Temple's bound for the bare nuclei of PH₃ with one electron, PH₃¹⁷⁺

Nucleus 1 (charge 15) is at (0,0,0); nuclei 2–4 (charge 1) are at height z = −1.45, 2.25 from the z axis, at azimuths 0°, 120° and 240°. They are held fixed. An electron in ℝ³, at distances r₁, …, r₄ from them, has H = −½Δ − 15/r₁ − 1/r₂ − 1/r₃ − 1/r₄ in atomic units. We enclose its ground energy E from a trial function's mean ⟨H⟩ and variance σ².

Bounds are rounded outwards (lower ones down, upper ones up), and gaps come from the printed numbers. Each basis's ⟨H⟩ and Eckart's numerator are rounded up, and ρ and Eckart's denominator down.

The point group C₃v makes the sites within {2–4} equivalent. The distances, which the sums use unrounded, are
site | to 1 | to 2 | to 3 | to 4 | others' charge/distance, summed | ⟨H⟩ in its 1s orbital
1 | 0 | 2.68 | 2.68 | 2.68 | 1.12 | −114
2 | 2.68 | 0 | 3.90 | 3.90 | 6.12 | −6.52

The ground state has no node, so the group leaves it unchanged, and all trial functions below are invariant too. If ρ is at most the next level of that symmetry, then ⟨(H−E)(H−ρ)⟩ ≥ 0, so E ≥ ⟨H⟩ − σ²/(ρ − ⟨H⟩) once ⟨H⟩ < ρ. Birman–Schwinger with N Sturmian shells on each of the 4 sites and a bounded tail certifies these floors under the first three such levels:
N | lowest | second | third | time
2 | −129 | −36.2 | −36.2 | 30 ms
4 | −122 | −32.9 | −32.9 | 30 ms
6 | −120 | −31.5 | −31.5 | 40 ms
8 | −118 | −30.7 | −30.7 | 90 ms
12 | −116 | −30.0 | −29.9 | 0.6 s
17 | −115.1 | −29.70 | −29.51 | 5.7 s
So take ρ = −29.7.

As a first trial function u, add up
3e^(−25r₁²) + 10e^(−120r₁²) + 7e^(−800r₁²).
With T = −½Δ and V = T − H, normalized u has ⟨T⟩ = 111.9, ⟨V⟩ = 224.5, ‖Tu‖² = 46730, 2⟨Tu,Vu⟩ = 118875 and ⟨V²⟩ = 96036. So ⟨H⟩ is in [−112.7, −112.6] and σ² = ‖Hu‖² − ⟨H⟩² ≈ 46730 − 118875 + 96036 − 12684, from unrounded integrals, is at most 11207, which gives E ≥ −112.7 − 11207/82.9 ≥ −248.

Now give each site Gaussians with exponents 6×2.5ʲ, j = 0–31 for s, 1–10 for p, 1–6 for d and 2–4 for f, and keep their combinations of that symmetry; the interval integrals take 2.6 s. Temple uses the Ritz vector, and Lehmann's bound is Temple's maximized over the basis, which grows in j or in angular momentum, whichever gives the smaller σ². The split is the percentage of σ² within 0.008 of a site, from 0.008 to 0.08, and beyond 0.08 (uncertified).
basis | size | ⟨H⟩ | σ² ≤ | split | Temple | Lehmann | its gap/(−E)
s, j≤3 | 8 | −104.5 | 13068 | 41/52/7 | −280 | −120 | 14%
s, j≤6 | 14 | −113.36 | 8891 | 88/12/<1 | −219.7 | −119.4 | 5.3%
s, j≤10 | 22 | −113.61 | 1749 | 100/<1/<1 | −134.5 | −118.3 | 4.1%
s, j≤15 | 32 | −113.62 | 183 | 100/<1/<1 | −115.9 | −115.2 | 1.4%
s, j≤20 | 42 | −113.620 | 18.8 | 99/<1/1 | −113.85 | −113.84 | 0.19%
s, j≤25 | 52 | −113.6205 | 2.02 | 93/1/6 | −113.645 | −113.645 | 0.022%
s, j≤31 | 64 | −113.62054 | 0.261 | 47/7/46 | −113.6237 | −113.6237 | 0.0028%
sp, j≤31 | 94 | −113.62054 | 0.261 | 47/7/46 | −113.6237 | −113.6237 | 0.0028%
spd, j≤31 | 118 | −113.62054 | 0.261 | 47/7/46 | −113.6237 | −113.6237 | 0.0028%
spdf, j≤31 | 136 | −113.62054 | 0.261 | 47/7/46 | −113.6237 | −113.6237 | 0.0028%
In the last row Temple's bound is 0.261/83.9 ≈ 0.0031 under ⟨H⟩, and beats the Sturmian floor −115.1.

Raising the top exponent from 5.6×10⁶ to 5.5×10⁸ divides σ² by 9.7 and lifts Temple's bound by 2.1, while the unrounded ⟨H⟩ moves by 1×10⁻⁶. In the row s, j≤3, Lehmann's vector cuts Temple's error, measured from −113.62054, 26-fold although only 14% of it is the wanted state; 85% is the last row's second Ritz state, at −29.0.

Leaving out some of the 136 functions moves the two unrounded bounds as follows:
left out | ⟨H⟩ rises by | Lehmann falls by
j>10 | 0.0012 | 4.7
exponents up to 15 | 0.37 | 0.11
p | 2.3×10⁻⁶ | 4.3×10⁻⁷
d | <10⁻⁸ | <10⁻⁸
f | <10⁻⁸ | <10⁻⁸
those on {1} | 111 | no bound is left
those on {2–4} | <10⁻⁸ | <10⁻⁸

With ρ = −36.2 from N = 2, Temple's last gap would be 0.0034 in place of 0.0031. Lehmann's method can't use the third floor, −29.6, as the second Ritz value, −28.97, isn't clearly under it. By Eckart's inequality, at most (⟨H⟩ − E)/(ρ − E) ≤ 0.0032/83.9 ≤ 3.9×10⁻⁵ of the last Ritz vector's squared norm lies outside the true state. Altogether −113.6237 ≤ E ≤ −113.62054.